A donor in a parabolic wire and a parallel magnetic field

The confinement has ω_x = 0.1 and ω_y = 0.5, and B = 1 lies along z. In effective atomic units and without spin, H = ½(p + A)² + 0.005x² + 0.125y² − 1/r, with A = (−(5/6)y, (1/6)x, 0). Enclose E, the lowest level with odd parity under (x, y) → (−x, −y) and even parity under z → −z, in the 3D continuum.

Bounds, including intermediate ones, are rounded outwards (lower ones down, upper ones up). Gaps and percentages come from the printed numbers.

Expanded, H = H₀ − 1/r with H₀ = ½p² + (17/900)x² + (17/36)y² + (1/6)x p_y − (5/6)y p_x. Its normal modes have Ω⁴ − 1.26Ω² + 0.0025 = 0, or Ω = 0.044579 and 1.1216, with one quantum of 0.044579 for the odd parity, and motion along z is free. So its spectrum in the sector starts at E₀ ≈ 0.6277.

By the diamagnetic inequality, 0.43(p + A)² − 1/r ≥ −0.5/0.86. The rest of H is at least 0.1621, so E ≥ −0.4193. Giving 0.125p² to the attraction puts its level n = 2 at −0.125/0.25. Then H₀ − 0.125p² has Ω⁴ − (913/900)Ω² + 7.716e-6 = 0, or Ω = 0.0027579 and 1.0072, with one quantum of 0.0027579 for the odd parity, so it's at least 0.5077. Together, E ≥ 0.0077. From above, the trial function r e^(−λr) with nℓ, m = 2p, −1 has ⟨H⟩ = 0.5λ² − 0.5λ − 0.5 + (221/150)/λ², and λ = 1.5 gives E ≤ 0.5299.

To prove E ≥ ε, show that H − ε has no negative eigenvalue. For a share t of the kinetic energy, write H − ε = [t(p² + λ²)/2 − 1/r] + W. The bracket is diagonal in the Sturmians, which are Coulomb functions with the common exponent λ and ⟨1/r⟩ = 1. Its entries are tλn − 1, with n = radial nodes + ℓ + 1, so only the first few are negative. If W ≥ 0, then W ≥ WP(PWP)⁻¹PW for any projector P (Aronszajn), and with P on a few Sturmians that leaves a finite matrix.

Now P takes all Sturmians with n ≤ N. The upper bound is Rayleigh–Ritz's in the same shells, with its own λ, and both are checked in interval arithmetic.
N | functions | λ | t | lower | upper | gap/binding | seconds, given λ
2 | 2 | 1.7 | 0.254 | 0.134 | 0.43 | 0.69 | 0.02
3 | 4 | 1.7 | 0.25 | 0.146 | 0.34 | 0.45 | 0.01
4 | 10 | 1.7 | 0.24 | 0.166 | 0.242 | 0.18 | 0.02
6 | 28 | 1.7 | 0.23 | 0.182 | 0.2066 | 0.057 | 0.02
8 | 60 | 2 | 0.176 | 0.1927 | 0.1998 | 0.017 | 0.04
11 | 140 | 2 | 0.174 | 0.19728 | 0.19843 | 0.0027 | 0.1
15 | 336 | 2.5 | 0.119 | 0.198155 | 0.198227 | 1.7e-4 | 0.6
17 | 480 | 2.5 | 0.119 | 0.198199 | 0.198218 | 4.4e-5 | 2
With E₀ ≈ 0.6276739, the binding energy obeys 0.429455 ≤ E₀ − E ≤ 0.429475, and relative gaps use its lower end. The earlier lower bounds fall short of the best upper one by 144% (diamagnetic inequality) and 44% (shared kinetic energy). For a host like ZnO (mass 0.27, permittivity 8) the energy unit is 115 meV, so this level lies about 49.4 meV below E₀ at 268 T.

Keeping only the lowest angular momenta, at N = 11 and the same λ, with t searched afresh:
max ℓ | its weight in ψ at N = 17 (uncertified) | lower | upper
1 | 0.9202 | 0.148 | 0.287
3 | 0.0706 | 0.178 | 0.215
5 | 0.0079 | 0.1914 | 0.2017
7 | 0.0011 | 0.1960 | 0.19897

The best Ritz function's moments (uncertified), with the first trial's in brackets, are ⟨1/r⟩ ≈ 0.564 (0.750), ⟨x²⟩ ≈ 2.43 (1.33), ⟨y²⟩ ≈ 0.896 (1.33), ⟨z²⟩ ≈ 1.86 (0.667) and ⟨L_z⟩ ≈ −0.689 (−1.00).

Other levels, bounded the same way:
sector | level | lower | upper | level − E ≥ | ≤
even m, even in z | 1 | −0.26923 | −0.26922 | −0.46745 | −0.46741
even m, odd in z | 1 | 0.3262 | 0.3284 | 0.1279 | 0.1303
odd m, odd in z | 1 | 0.4350 | 0.4430 | 0.2367 | 0.2449

The sector's lowest level of H + gy² is concave in g, and its slope is the mean ⟨y²⟩. So the chords between lower bounds at ±g and E ≤ 0.198218 enclose that mean.
g | lower at g | lower at −g | mean ≥ | ≤
0.002 | 0.199980 | 0.196401 | 0.881 | 0.909
0.0001 | 0.198289 | 0.198109 | 0.71 | 1.09
0.00002 | 0.198217 | 0.198181 | −0.1 | 1.9